Order of two Bloch levels at k = (1/2, 0, −1/2) in a monoclinic lattice with space group P2

A particle in the infinite continuum has H = −∇² + V, with

V = 0.2 C₁ + 0.2 C₂ − 0.2 C₃ + 0.1 C₄
C₁ = cos y
C₂ = sin y
C₃ = cos x cos y
C₄ = sin y cos z

The coordinates are the phases bᵢ·r of the cell's reciprocal basis, so ∇² = ∂x² + 0.5∂x∂z + 0.75∂y² + 2∂z², with energies in units of ħ²b₁²/2m. Reciprocal vectors G = (h, j, l) have integer entries, and |G|² = h² + 0.5hl + 0.75j² + 2l².

At Bloch vector k = (1/2, 0, −1/2), sector A is even under (x, y, z) → (−x, y, −z). Sector B is odd under (−x, y, −z). Bound their lowest levels, E_A and E_B, and Δ = E_B − E_A.

Bounds are rounded outwards (lower ones down, upper ones up). Percentages, and bounds on Δ for this V, come from the printed numbers.

Term by term V ≥ −(0.2×1 + 0.2×1 + 0.2×1 + 0.1×1) = −0.7, and subdividing the cell proves V ≥ v = −0.501.

Sector A has symmetrized waves of kinetic energy 0.625, 0.875, 1.375, …, of which 15 are needed.

function | kinetic energy t | mean square
f₁ = cos(x/2 − z/2) | 0.625 | 1/2
f₂ = cos(x/2 + z/2) | 0.875 | 1/2
f₃ = cos(x/2 − z/2) cos y | 1.375 | 1/4
f₄ = cos(x/2 − z/2) sin y | 1.375 | 1/4
f₅ = cos(x/2 + z/2) cos y | 1.625 | 1/4
f₆ = cos(x/2 + z/2) sin y | 1.625 | 1/4
f₇ = cos(3x/2 − z/2) | 2.375 | 1/2
f₈ = cos(3x/2 − z/2) cos y | 3.125 | 1/4
f₉ = cos(x/2 − z/2) cos 2y | 3.625 | 1/4
f₁₀ = cos(x/2 − z/2) sin 2y | 3.625 | 1/4
f₁₁ = cos(x/2 + z/2) cos 2y | 3.875 | 1/4
f₁₂ = cos(x/2 + z/2) sin 2y | 3.875 | 1/4
f₁₃ = cos(x/2 − 3z/2) sin y | 5.125 | 1/4
f₁₄ = cos(3x/2 − z/2) cos 2y | 5.375 | 1/4
f₁₅ = cos(x/2 − 3z/2) sin 2y | 7.375 | 1/4

C₁f₁ = f₃
C₂f₁ = f₄
C₃f₁ = (1/2) f₅ + (1/2) f₈
C₄f₁ = (1/2) f₆ + (1/2) f₁₃
Vf₁ = 0.2 f₃ + 0.2 f₄ − 0.1 f₅ + 0.05 f₆ − 0.1 f₈ + 0.05 f₁₃
C₁f₃ = (1/2) f₁ + (1/2) f₉
C₂f₃ = (1/2) f₁₀
C₃f₃ = (1/4) f₂ + (1/4) f₇ + (1/4) f₁₁ + (1/4) f₁₄
C₄f₃ = (1/4) f₁₂ + (1/4) f₁₅
Vf₃ = 0.1 f₁ − 0.05 f₂ − 0.05 f₇ + 0.1 f₉ + 0.1 f₁₀ − 0.05 f₁₁ + 0.025 f₁₂ − 0.05 f₁₄ + 0.025 f₁₅

So f₁ has energy θ = 0.625, and squared couplings (after normalization) w₃ = 0.2²/2 = 0.02, w₄ = 0.2²/2 = 0.02, w₅ = 0.1²/2 = 0.005, w₆ = 0.05²/2 = 0.00125, w₈ = 0.1²/2 = 0.005 and w₁₃ = 0.05²/2 = 0.00125. Orthogonal to f₁ and f₃, H ≥ t + v ≥ 0.875 − 0.501 = 0.374. So E = 0.368 is a lower bound if the Schur complement of H − E on f₁ and f₃ is nonnegative. Each other function lowers that by at most the product of its couplings over t + v − E, which leaves 1/2 × [[a, b], [b, c]], with
a = 0.257 − 0.02/0.506 − 0.00625/0.756 − 0.005/2.256 − 0.00125/4.256 ≥ 0.2066
c = 0.5035 − 0.0025/0.006 − 0.0025/1.506 − 0.01/2.756 − 0.0015625/3.006 − 0.00125/4.506 − 0.0003125/6.506 ≥ 0.0806
b = 0.1
As a > 0 and ac ≥ b², E_A ≥ 0.368. From above, f₁ + u f₃ has energy (0.625 + 0.2 u + 0.6875 u²)/(1 + 0.5 u²), and u = −0.26 gives E_A ≤ 0.600.

Sector B starts at t = 0.625, 0.875, 1.375, …, of which 15 are needed.

function | t | mean square
g₁ = sin(x/2 − z/2) | 0.625 | 1/2
g₂ = sin(x/2 + z/2) | 0.875 | 1/2
g₃ = sin(x/2 − z/2) sin y | 1.375 | 1/4
g₄ = sin(x/2 − z/2) cos y | 1.375 | 1/4
g₅ = sin(x/2 + z/2) sin y | 1.625 | 1/4
g₆ = sin(x/2 + z/2) cos y | 1.625 | 1/4
g₇ = sin(3x/2 − z/2) cos y | 3.125 | 1/4
g₈ = sin(x/2 − z/2) sin 2y | 3.625 | 1/4
g₉ = sin(x/2 − z/2) cos 2y | 3.625 | 1/4
g₁₀ = sin(x/2 + z/2) sin 2y | 3.875 | 1/4
g₁₁ = sin(x/2 + z/2) cos 2y | 3.875 | 1/4
g₁₂ = sin(x/2 − 3z/2) | 4.375 | 1/2
g₁₃ = sin(x/2 − 3z/2) sin y | 5.125 | 1/4
g₁₄ = sin(3x/2 − z/2) sin 2y | 5.375 | 1/4
g₁₅ = sin(x/2 − 3z/2) cos 2y | 7.375 | 1/4

C₁g₁ = g₄
C₂g₁ = g₃
C₃g₁ = −(1/2) g₆ + (1/2) g₇
C₄g₁ = (1/2) g₅ + (1/2) g₁₃
Vg₁ = 0.2 g₃ + 0.2 g₄ + 0.05 g₅ + 0.1 g₆ − 0.1 g₇ + 0.05 g₁₃
C₁g₃ = (1/2) g₈
C₂g₃ = (1/2) g₁ − (1/2) g₉
C₃g₃ = −(1/4) g₁₀ + (1/4) g₁₄
C₄g₃ = (1/4) g₂ − (1/4) g₁₁ + (1/4) g₁₂ − (1/4) g₁₅
Vg₃ = 0.1 g₁ + 0.025 g₂ + 0.1 g₈ − 0.1 g₉ + 0.05 g₁₀ − 0.025 g₁₁ + 0.025 g₁₂ − 0.05 g₁₄ − 0.025 g₁₅

Here θ = 0.625, and w₃ = 0.2²/2 = 0.02, w₄ = 0.2²/2 = 0.02, w₅ = 0.05²/2 = 0.00125, w₆ = 0.1²/2 = 0.005, w₇ = 0.1²/2 = 0.005 and w₁₃ = 0.05²/2 = 0.00125. Keeping g₁ and g₃, with E = 0.372 below 0.875 − 0.501:
a = 0.253 − 0.02/0.502 − 0.00625/0.752 − 0.005/2.252 − 0.00125/4.252 ≥ 0.2023
c = 0.5015 − 0.000625/0.002 − 0.01/2.752 − 0.0015625/3.002 − 0.000625/3.502 − 0.00125/4.502 − 0.0003125/6.502 ≥ 0.1843
b = 0.1
As a > 0 and ac ≥ b², E_B ≥ 0.372. From above, g₁ + u g₃ has energy (0.625 + 0.2 u + 0.6875 u²)/(1 + 0.5 u²), and u = −0.26 gives E_B ≤ 0.600.

So far −0.228 ≤ Δ ≤ 0.232, which leaves the order open. Now let P project on a sector's n functions of least kinetic energy, listed above or not. Ritz's upper bound ignores the rest. Schur's lower bound keeps the couplings to them, but lowers V to −0.501 among them. Aronszajn's lowers W = V + 0.501 ≥ 0 to WP(PWP)⁻¹PW, and also bounds the second level, which Temple's inequality needs.

sector | n | Ritz (upper) | Schur | Aronszajn | Temple | (upper − best lower)/splitting | time
A | 1 | 0.63 | 0.37 | 0.37 | no bound | 7222% | 4 ms
A | 4 | 0.575 | 0.560 | 0.561 | 0.505 | 389% | 5 ms
A | 10 | 0.56702 | 0.56604 | 0.56606 | 0.55440 | 27% | 5 ms
A | 22 | 0.566189 | 0.566173 | 0.566173 | 0.565831 | 0.44% | 6 ms
A | 49 | 0.56617494 | 0.56617450 | 0.56617451 | 0.56616060 | 0.012% | 11 ms
A | 108 | 0.56617454 | 0.56617453 | 0.56617453 | 0.56617452 | 0.00028% | 28 ms
B | 1 | 0.63 | 0.37 | 0.37 | no bound | 7222% | 4 ms
B | 4 | 0.574 | 0.553 | 0.556 | 0.500 | 500% | 5 ms
B | 10 | 0.5637 | 0.5623 | 0.5624 | 0.5483 | 36% | 5 ms
B | 22 | 0.562595 | 0.562572 | 0.562573 | 0.562100 | 0.61% | 7 ms
B | 49 | 0.56257488 | 0.56257438 | 0.56257439 | 0.56255883 | 0.014% | 11 ms
B | 108 | 0.56257442 | 0.56257441 | 0.56257441 | 0.56257440 | 0.00028% | 27 ms

Hence −0.00360013 ≤ Δ ≤ −0.00360011, and B is lower. Among all the levels at this k (uncertified), E_A is band 2 and E_B is band 1.

First-order perturbation theory gives Δ = 0, missing the splitting. Second order gives 0.625 − 0.04/0.75 − 0.00625/1 − 0.005/2.5 − 0.00125/4.5 ≈ 0.56314 for A, which is provably too low, by about 84% of |Δ|. For B it gives 0.625 − 0.04/0.75 − 0.00625/1 − 0.005/2.5 − 0.00125/4.5 ≈ 0.56314, which is provably too high, by about 16% of |Δ|.

By Hellmann–Feynman, ⟨C⟩ is a level's slope in that term's amplitude. Every term has mean 0 in f₁ and g₁. The means in the converged states are uncertified.

term | mean in state A | in state B
C₁ | −0.25 | −0.26
C₂ | −0.23 | −0.25
C₃ | 0.07 | 0.09
C₄ | −0.02 | −0.05

Removing any one term leaves a proved |Δ| ≤ 0.000001.